Bounds on the spin states of a dimer of corner-sharing t₂g ions with three electrons

The cluster has six orbitals and three electrons, with model parameters in eV:
- ion A: orbitals xz, yz and xy at ε = 0, with xz raised by 1; U = 3, J = 0.7
- ion B: orbitals xz, yz and xy at ε = −1, with xz raised by 1; U = 3, J = 0.7
Each atom has Σ εᵢnᵢ + U Σ nᵢ↑nᵢ↓, plus Kanamori's (U − 5J/2)nᵢnⱼ − 2J Sᵢ·Sⱼ + J(c†ᵢ↑c†ᵢ↓cⱼ↓cⱼ↑ + h.c.) for each pair of its orbitals. The hopping −t Σσ (c†ᵢσ cⱼσ + h.c.) has t = 0.5 for A(xz)–B(xz) and A(yz)–B(yz).

E(S) is this finite model's lowest energy with total spin S, measured from −1.1 eV, the rounded minimum without hopping. Which spin is lowest, and how much of the Hilbert space does a proof need?

Bounds are rounded outwards (lower ones down, upper ones up, after a tiny safety margin that can shift even round values). Unless stated otherwise, differences and percentages come from the printed numbers, and those marked ≤ are rounded up.

Write n(s) for an atom with n electrons and spin s. The atomic multiplets used below are
- A: 0(0) at 0; 1(1/2) at 0 and 1; 2(1) at 0.9; 2(0) at 2.3, 3.166 and 5.534
- B: 1(1/2) at −1; 2(1) at −1.1 and −0.1; 2(0) at 0.3 and 1.3; 3(1/2) at 2.279 and 4.721

Sort the states of spin S into classes by the multiplet on each atom. If a state's parts have lengths xₖ, then ⟨H⟩ ≥ Σ fₖxₖ² − 2Σ τₖₗxₖxₗ, where fₖ is class k's atomic energy and τₖₗ, for l < k, is the norm of the hopping between two classes. So this comparison matrix's lowest eigenvalue bounds E(S) from below. H also conserves the parity of the electron count in each of {A(xz), B(xz)}, {A(yz), B(yz)}, A(xy) and B(xy), so each parity sector can have its own matrix, and E(S) is at least the least of their bounds. Numerically a lowest state lies in (even, even, even, odd) for S = 1/2 and (even, odd, odd, odd) for S = 3/2. There the matrix has nine classes for S = 1/2 and two classes for S = 3/2.

class | A B | f | τ to earlier rows, S = 1/2 | τ to earlier rows, S = 3/2 | x² at the bound, S = 1/2 | true weight
1 | 1(1/2) 2(1) | 0 | – | – | 0.921 | 0.925
2 | 2(1) 1(1/2) | 1 | no such state | 0.500 to 1 | – | –
3 | 1(1/2) 2(0) | 1.4 | – | no such state | 0.007 | 0.006
4 | 1(1/2) 2(1) | 2 | – | no such state | 0.002 | 0.0001
5 | 2(0) 1(1/2) | 2.4 | 0.433 to 1, 0.250 to 3 | no such state | 0.027 | 0.028
6 | 2(0) 1(1/2) | 3.266 | 0.381 to 1, 0.220 to 3, 0.291 to 4 | no such state | 0.013 | 0.012
7 | 0(0) 3(1/2) | 3.379 | 0.584 to 1, 0.337 to 3, 0.184 to 4 | no such state | 0.027 | 0.027
8 | 1(1/2) 2(0) | 3.4 | 0.168 to 6, 0.106 to 7 | no such state | 0.0003 | 0.00002
9 | 2(0) 1(1/2) | 5.634 | 0.206 to 1, 0.119 to 3, 0.539 to 4, 0.311 to 8 | no such state | 0.002 | 0.001
10 | 0(0) 3(1/2) | 5.821 | 0.184 to 1, 0.106 to 3, 0.584 to 4, 0.337 to 8 | no such state | 0.001 | 0.0009

With their entries unrounded, the matrices' lowest eigenvalues are at least −0.2362 and −0.2072. Next, keep all states below a cut in f. Alone they give an upper bound. Keeping their coupling to the rest, whose own block is replaced by floors from its comparison matrix, gives a lower bound. For S = 1/2 the cuts keep 2, 32 and 61 of 70 states. The last row is a verified diagonalization, and the others took 0.2 s in all.

method | E(1/2) | E(3/2)
classes by charge alone | ≥ −0.779 | ≥ −0.555
classes by multiplet | ≥ −0.333 | ≥ −0.208
classes by multiplet and parity | ≥ −0.237 | ≥ −0.208
cut at 1 eV | [−0.237, 0.001] | [−0.208, 0.001]
cut at 3 eV | [−0.237, −0.131] | [−0.208, −0.207]
cut at 6 eV | [−0.231, −0.230] | [−0.208, −0.207]
all states | [−0.2309, −0.2308] | [−0.2072, −0.2071]

For S = 1/2 the multiplet bound in the sector shown misses the last row's upper end by 0.0054 eV, or 2.3% of |E(1/2)|, which measures the gain from hopping. Making the true state's couplings between classes all negative accounts for 100% of the unrounded slack; that part is interference around loops of classes. The ground state is a doublet, and the quartet is 23.6 to 23.8 meV higher. Given its upper bound, the rows down to classes by multiplet already exclude the other spin shown.

With every hopping scaled, the bound by multiplet and parity and a numerical eigenvector give these brackets.

factor | E(1/2) | E(3/2) | width/|E(1/2)|
0.25 | [−0.01481, −0.01478] | [−0.01539, −0.01538] | ≤0.21%
0.5 | [−0.05926, −0.05889] | [−0.05902, −0.05901] | 0.63%
1.5 | [−0.523, −0.499] | [−0.40139, −0.40138] | 4.8%
2 | [−0.897, −0.839] | [−0.61804, −0.61803] | 6.9%